BC₂¹⁶⁺ as a scalene triangle: a lower bound from the local energy, built term by term

An electron moves around these fixed nuclei, with positions (x, y, z) in bohr:
  1: charge 5 at (−0.06, −0.23, 0)
  2: charge 6 at (0.24, 0.03, 0)
  3: charge 6 at (−0.21, 0.1, 0)
E is the ground-state energy. In atomic units, without the constant repulsion between the nuclei, H = −∇²/2 + V, where V is the sum over the nuclei of −(charge)/(distance from the nucleus). Write Δ for ∇².
A variational calculation with many Gaussians gives E ≈ −50.615 (computed). The task is to prove a lower bound without a basis set.

Terms that are alike share a coefficient, and are written as sums:
  Σ is over all the nuclei
  Σ_A is over nucleus 1
  Σ_B is over nucleus 2
  Σ_C is over nucleus 3
  Σ_K is over the pair (1, 3), 0.36 apart
  Σ_L is over the pair (1, 2), 0.40 apart
  Σ_M is over the pair (2, 3), 0.46 apart
  Σ_T is over the triple (1, 2, 3)
Inside a sum, a, b and d are the electron's distances from the first, second and third nucleus. So |∇a| = 1 and Δa = 2/a, and c = ∇a·∇b is the cosine of the angle between the directions to the two nuclei. Also r² = x² + y² + z².

The local energy of φ = exp(−S) is
  W = Hφ/φ = V + ΔS/2 − |∇S|²/2.
For any state ψ, integration by parts gives ⟨ψ|H − W|ψ⟩ = ∫|∇ψ − ψ∇φ/φ|²/2 ≥ 0, so E ≥ inf W (Barta's inequality). Here S must be finite inside the region. It may have cusps, but no kink across a surface, which would add a delta function to W. W is concave in the coefficients of S, so optimizing them is a convex problem with one constraint for each configuration, and only a few constraints are active. Adding a multiple of f to S changes W at the rate Δf/2 − ∇S·∇f. It can raise the best bound by at most its coefficient times the sum of these rates, weighted by the active constraints' Lagrange multipliers. Limits are for ε → 0⁺. Where W diverges, the constraint is that its leading coefficient is not negative, and the rates are those of that coefficient. The rates use the printed coefficients. Multipliers and optimized values are only computed. The multipliers add up to 1, apart from those where W diverges, and negligible ones are left out. “Proved” means that W ≥ the bound was verified for all configurations by interval arithmetic on boxes, with 1/r as a coordinate far away, and with each pole bounded through its coefficient. Proved bounds are rounded down, and the gaps and their percentages come from the bounds and E as printed.

Start with S = α Σ_A(a) + β Σ_B(a) + γ Σ_C(a), a product of orbitals on all the nuclei. W's poles at the nuclei must not be negative, so α ≥ 5, β ≥ 6 and γ ≥ 6. But far away all the ∇a are parallel, so |∇S|² tends to at least 289, and the best bound is only −289/2. S needs each cusp only near its own nucleus.

Each new term comes from a scan of simple ones, with additive constants sized from the variational calculation. Every candidate in turn is added, with all the coefficients roughly optimized, and one is picked by how close its bound comes to the computed E, with a penalty for a long formula. The other candidates shown are sampled afterwards, favouring those that gain, but leaving out any that beat it or nearly tie. Pairs of the candidates shown are tried too, though some may be skipped. A pair is kept only if it looks clearly better than those tried that include the term picked and have no tiny coefficient. The search also tries dropping a term that it added earlier, or changing any additive constant in it. These tries are reported only when they are adopted.

Round 1. About 320 candidates are tried for a term δf, including these:
  f = Σ_M(ln(a² + b²)), Δf = Σ_M(12/(a² + b²) − 4a²/(a² + b²)² − 4b²/(a² + b²)² − 8abc/(a² + b²)²).
  f = Σ_K(ln(a² + b²)), Δf = Σ_K(12/(a² + b²) − 4a²/(a² + b²)² − 4b²/(a² + b²)² − 8abc/(a² + b²)²).
  f = ln(Σ(exp(−5a))), for which, with m for the sum, ∇m = Σ((−5 exp(−5a))∇a), Δm = Σ((25 − 10/a) exp(−5a)) and Δf = Δm/m − |∇m|²/m².
  f = Σ_K((a − b)⁴), Δf = Σ_K(8(a − b)³/a − 8(a − b)³/b + 24(1 − c)(a − b)²).
  f = ln(Σ(1/(0.2 + a²))), for which, with m for the sum, ∇m = Σ((−2a/(0.2 + a²)²)∇a), Δm = Σ(8a²/(0.2 + a²)³ − 6/(0.2 + a²)²) and Δf = Δm/m − |∇m|²/m².
  f = Σ_K(ln(0.1 + (a − b)²)), Δf = Σ_K(4(a − b)/(a(0.1 + (a − b)²)) − 4(a − b)/(b(0.1 + (a − b)²)) + 4(1 − c)/(0.1 + (a − b)²) + 8(a − b)²(c − 1)/(0.1 + (a − b)²)²).
  f = ln(Σ(exp(−8a))), for which, with m for the sum, ∇m = Σ((−8 exp(−8a))∇a), Δm = Σ((64 − 16/a) exp(−8a)) and Δf = Δm/m − |∇m|²/m².
With all the coefficients optimized again:
  f | best δ | bound
  Σ_M(ln(a² + b²)) | no gain (meaning under about 1% of what is left to gain)
  Σ_K(ln(a² + b²)) | no gain
  ln(Σ(exp(−5a))) | −1.3 | −52.6
  Σ_K((a − b)⁴) | −16 | −98.1
  ln(Σ(1/(0.2 + a²))) | no gain
  Σ_K(ln(0.1 + (a − b)²)) | −0.73 | −87.5
  ln(Σ(exp(−8a))) | −0.64 | −54.8
Keep ln(Σ(exp(−5a))), so that S = α Σ_A(a) + β Σ_B(a) + γ Σ_C(a) + δ ln(Σ(exp(−5a))).
With δ = −1.35, γ = 0.9, β = 0.7 and α = 0.3, E ≥ −52.68 is proved, which leaves a gap of 2.1 to the computed E.
At the optimum, the active constraints are:
  (1) (−0.04, −0.03, 0.15), 0.25 from nucleus 1: multiplier 0.56
  (2) (−0.3, 0.02, 0), 0.12 from nucleus 3: multiplier 0.28
  (3) (0.31, 0, 0), 0.076 from nucleus 2: multiplier 0.16

Round 2. About 290 candidates are tried for a term ηf, including these:
  f = y²/(0.1 + r²)², Δf = 2/(0.1 + r²)² − 28y²/(0.1 + r²)³ + 24r²y²/(0.1 + r²)⁴.
  f = z²/(0.05 + r²), Δf = 2/(0.05 + r²) − 14z²/(0.05 + r²)² + 8r²z²/(0.05 + r²)³.
  f = Σ_M(ab/(0.5 + a + b)), Δf = Σ_M(2a/(b(0.5 + a + b)) + 2b/(a(0.5 + a + b)) + 2c/(0.5 + a + b) − 2a(2 + c)/(0.5 + a + b)² − 2b(2 + c)/(0.5 + a + b)² + 4ab(1 + c)/(0.5 + a + b)³).
  f = Σ_M(ln(a² + b²)).
  f = y²/√(0.01 + r²), Δf = −7y²/((0.01 + r²)√(0.01 + r²)) + 3r²y²/((0.01 + r²)²√(0.01 + r²)) + 2/√(0.01 + r²).
With all the coefficients optimized again:
  f | rates at (1), (2), (3) | weighted sum | best η | bound
  y²/(0.1 + r²)² | 61, 30, 26 | 47 | 0.0091 | −52.19
  z²/(0.05 + r²) | −23, 7.1, 6.8 | −9.8 | −0.016 | −52.48
  Σ_M(ab/(0.5 + a + b)) | −0.058, 0.38, 2.0 | 0.39 | 1.4 | −52.21
  Σ_M(ln(a² + b²)) | 9.6, −18, −23 | −3.3 | −0.034 | −52.52
  y²/√(0.01 + r²) | 5.2, 3.5, 3.1 | 4.4 | 0.12 | −52.12
Keep y²/√(0.01 + r²), so that S = α Σ_A(a) + β Σ_B(a) + γ Σ_C(a) + δ ln(Σ(exp(−5a))) + ηy²/√(0.01 + r²).
With η = 0.12, δ = −1.35, γ = 0.83, β = 0.65 and α = 0.34, E ≥ −52.16 is proved, which leaves a gap of 1.5.
At the optimum, the active constraints are:
  (1) (0.2, −0.165, 0), 0.20 from nucleus 2: multiplier 0.447
  (2) (−0.04, −0.04, 0.15), 0.24 from nucleus 1: multiplier 0.31
  (3) (−0.276, 0.136, 0.002), 0.075 from nucleus 3: multiplier 0.19
  (4) (−0.01, 0.12, 0), 0.20 from nucleus 3: multiplier 0.05
  (5) (0.3, 0.01, 0), 0.063 from nucleus 2: multiplier 0.003

Round 3. About 280 candidates are tried for a term ζf, including these:
  f = Σ_M((a − b)³), Δf = Σ_M(−6a²/b + 30a + 6b²/a − 30b − 12ac + 12bc).
  f = Σ_A(ln(0.2 + a)), Δf = Σ_A(2/(a(0.2 + a)) − 1/(0.2 + a)²).
  f = Σ_A(√(0.05 + a²)), Δf = Σ_A(3/√(0.05 + a²) − a²/((0.05 + a²)√(0.05 + a²))).
  f = Σ_C(ln(0.05 + a)), Δf = Σ_C(2/(a(0.05 + a)) − 1/(0.05 + a)²).
With all the coefficients optimized again:
  f | rates at (1), (2), (3), (4), (5) | weighted sum | best ζ | bound
  Σ_M((a − b)³) | 0.0084, 0.42, −6.6, 0.75, 8.6 | −1.1 | −0.047 | −52.08
  Σ_A(ln(0.2 + a)) | 1.2, −0.071, −9.3, −2.7, −6.9 | −1.4 | −0.19 | −51.91
  Σ_A(√(0.05 + a²)) | 1.9, 1.5, −4.2, −0.16, −2.9 | 0.50 | 0.74 | −51.88
  Σ_C(ln(0.05 + a)) | −7.4, −1.8, 7.5, 4.9, −13 | −2.2 | −0.011 | −52.10
Keep Σ_A(√(0.05 + a²)), so that S = α Σ_A(a) + β Σ_B(a) + γ Σ_C(a) + δ ln(Σ(exp(−5a))) + ηy²/√(0.01 + r²) + ζ Σ_A(√(0.05 + a²)).
With ζ = 0.7, η = 0.1, δ = −1.37, γ = 0.85, β = 0.66 and α = −0.25, E ≥ −51.94 is proved, which leaves a gap of 1.3.
At the optimum, the active constraints are:
  (1) (−0.282, 0.175, 0), 0.10 from nucleus 3: multiplier 0.26
  (2) (0.234, −0.153, 0), 0.18 from nucleus 2: multiplier 0.25
  (3) (−0.05, −0.01, 0.16), 0.25 from nucleus 3: multiplier 0.24
  (4) (0.01, −0.07, 0), 0.17 from nucleus 1: multiplier 0.22
  (5) (0.32, 0, 0), 0.085 from nucleus 2: multiplier 0.03
  (6) (ε − 0.06, −0.23, 0), on nucleus 1: εW → α − 3.84δ − 5 (to three digits), multiplier 0.2

Round 4. About 270 candidates are tried for a term κf, including these:
  f = Σ_C(ln(0.05 + a²)), Δf = Σ_C(6/(0.05 + a²) − 4a²/(0.05 + a²)²).
  f = ln(Σ(1/(0.5 + a))), for which, with m for the sum, ∇m = Σ((−1/(0.5 + a)²)∇a), Δm = Σ(2/(0.5 + a)³ − 2/(a(0.5 + a)²)) and Δf = Δm/m − |∇m|²/m².
  f = Σ_M(ab/(0.2 + a + b)), Δf = Σ_M(2a/(b(0.2 + a + b)) + 2b/(a(0.2 + a + b)) + 2c/(0.2 + a + b) − 2a(2 + c)/(0.2 + a + b)² − 2b(2 + c)/(0.2 + a + b)² + 4ab(1 + c)/(0.2 + a + b)³).
  f = ln(0.1 + r²), Δf = 6/(0.1 + r²) − 4r²/(0.1 + r²)².
  f = Σ_K(ab/(a + b)), Δf = Σ_K(2a/(b(a + b)) + 2b/(a(a + b)) + 2c/(a + b) − 2a(2 + c)/(a + b)² − 2b(2 + c)/(a + b)² + 4ab(1 + c)/(a + b)³).
  f = Σ_M(ab/(0.5 + a + b)).
With all the coefficients optimized again:
  f | rates at (1), (2), (3), (4), (5), (6) | weighted sum | best κ | bound
  Σ_C(ln(0.05 + a²)) | 14, −14, 2.5, 11, −23, 0 | 2.5 | 0.041 | −51.82
  ln(Σ(1/(0.5 + a))) | 3.4, 1.4, 0.47, −4.2, 1.2, −0.94 | 0.27 | 0.88 | −51.68
  Σ_M(ab/(0.2 + a + b)) | 0.024, −0.35, −0.35, 0.86, 1.5, 0 | 0.069 | no gain
  ln(0.1 + r²) | −17, −5.9, 7.7, 28, −16, 0 | 1.6 | 0.021 | −51.87
  Σ_K(ab/(a + b)) | −0.23, −0.34, −0.59, 1.0, −2.6, 1.0 | 0.056 | no gain
  Σ_M(ab/(0.5 + a + b)) | 0.16, −0.21, −0.15, 0.86, 1.3, 0 | 0.18 | 0.67 | −51.79
Keep ln(Σ(1/(0.5 + a))), so that S = α Σ_A(a) + β Σ_B(a) + γ Σ_C(a) + δ ln(Σ(exp(−5a))) + ηy²/√(0.01 + r²) + ζ Σ_A(√(0.05 + a²)) + κ ln(Σ(1/(0.5 + a))).
With κ = 0.9, ζ = 0.49, η = 0.1, δ = −1.482, γ = 1.04, β = 0.89 and α = 0.15, E ≥ −51.74 is proved, which leaves a gap of 1.1.
At the optimum, the active constraints with the largest multipliers, apart from those where W diverges, are:
  (1) (−0.05, −0.02, 0.18), 0.27 from nucleus 3: multiplier 0.324
  (2) (0.23, −0.18, 0), 0.21 from nucleus 2: multiplier 0.2
  (3) (−0.05, 0.31, 0), 0.26 from nucleus 3: multiplier 0.14
  (4) (0.01, −0.07, 0), 0.17 from nucleus 1: multiplier 0.12

Round 5. About 270 candidates are tried for a term νf, including these:
  f = Σ_L(ab/(0.5 + a + b)), Δf = Σ_L(2a/(b(0.5 + a + b)) + 2b/(a(0.5 + a + b)) + 2c/(0.5 + a + b) − 2a(2 + c)/(0.5 + a + b)² − 2b(2 + c)/(0.5 + a + b)² + 4ab(1 + c)/(0.5 + a + b)³).
  f = Σ_M(b/(0.5 + a)), Δf = Σ_M(2/(b(0.5 + a)) − 2b/(a(0.5 + a)²) − 2c/(0.5 + a)² + 2b/(0.5 + a)³).
  f = Σ_M(ab/(0.5 + a + b)).
  f = Σ_T(ln(a² + b² + d²)).
  f = z²/√(0.1 + r²), Δf = −7z²/((0.1 + r²)√(0.1 + r²)) + 3r²z²/((0.1 + r²)²√(0.1 + r²)) + 2/√(0.1 + r²).
  f = ln(Σ_A(exp(−8a)) + Σ_B(exp(−8a)) + 0.7 Σ_C(exp(−8a))).
With all the coefficients optimized again:
  f | best ν | bound
  Σ_L(ab/(0.5 + a + b)) | no gain
  Σ_M(b/(0.5 + a)) | −0.12 | −51.64
  Σ_M(ab/(0.5 + a + b)) | 0.86 | −51.50
  Σ_T(ln(a² + b² + d²)) | no gain
  z²/√(0.1 + r²) | no gain
  ln(Σ_A(exp(−8a)) + Σ_B(exp(−8a)) + 0.7 Σ_C(exp(−8a))) | 0.21 | −51.38
Keep ln(Σ_A(exp(−8a)) + Σ_B(exp(−8a)) + 0.7 Σ_C(exp(−8a))), so that S = α Σ_A(a) + β Σ_B(a) + γ Σ_C(a) + δ ln(Σ(exp(−5a))) + ηy²/√(0.01 + r²) + ζ Σ_A(√(0.05 + a²)) + κ ln(Σ(1/(0.5 + a))) + ν ln(Σ_A(exp(−8a)) + Σ_B(exp(−8a)) + 0.7 Σ_C(exp(−8a))).
With ν = 0.2, κ = 0.99, ζ = 0.5, η = 0.065, δ = −1.927, γ = 0.8, β = 0.7 and α = 0.04, E ≥ −51.41 is proved, which leaves a gap of 0.80.

In all, S = 0.04 Σ_A(a) + 0.7 Σ_B(a) + 0.8 Σ_C(a) − 1.927 ln(Σ(exp(−5a))) + 0.065y²/√(0.01 + r²) + 0.5 Σ_A(√(0.05 + a²)) + 0.99 ln(Σ(1/(0.5 + a))) + 0.2 ln(Σ_A(exp(−8a)) + Σ_B(exp(−8a)) + 0.7 Σ_C(exp(−8a)))
gives E ≥ −51.41. The gap is 1.6% of the binding energy, −E.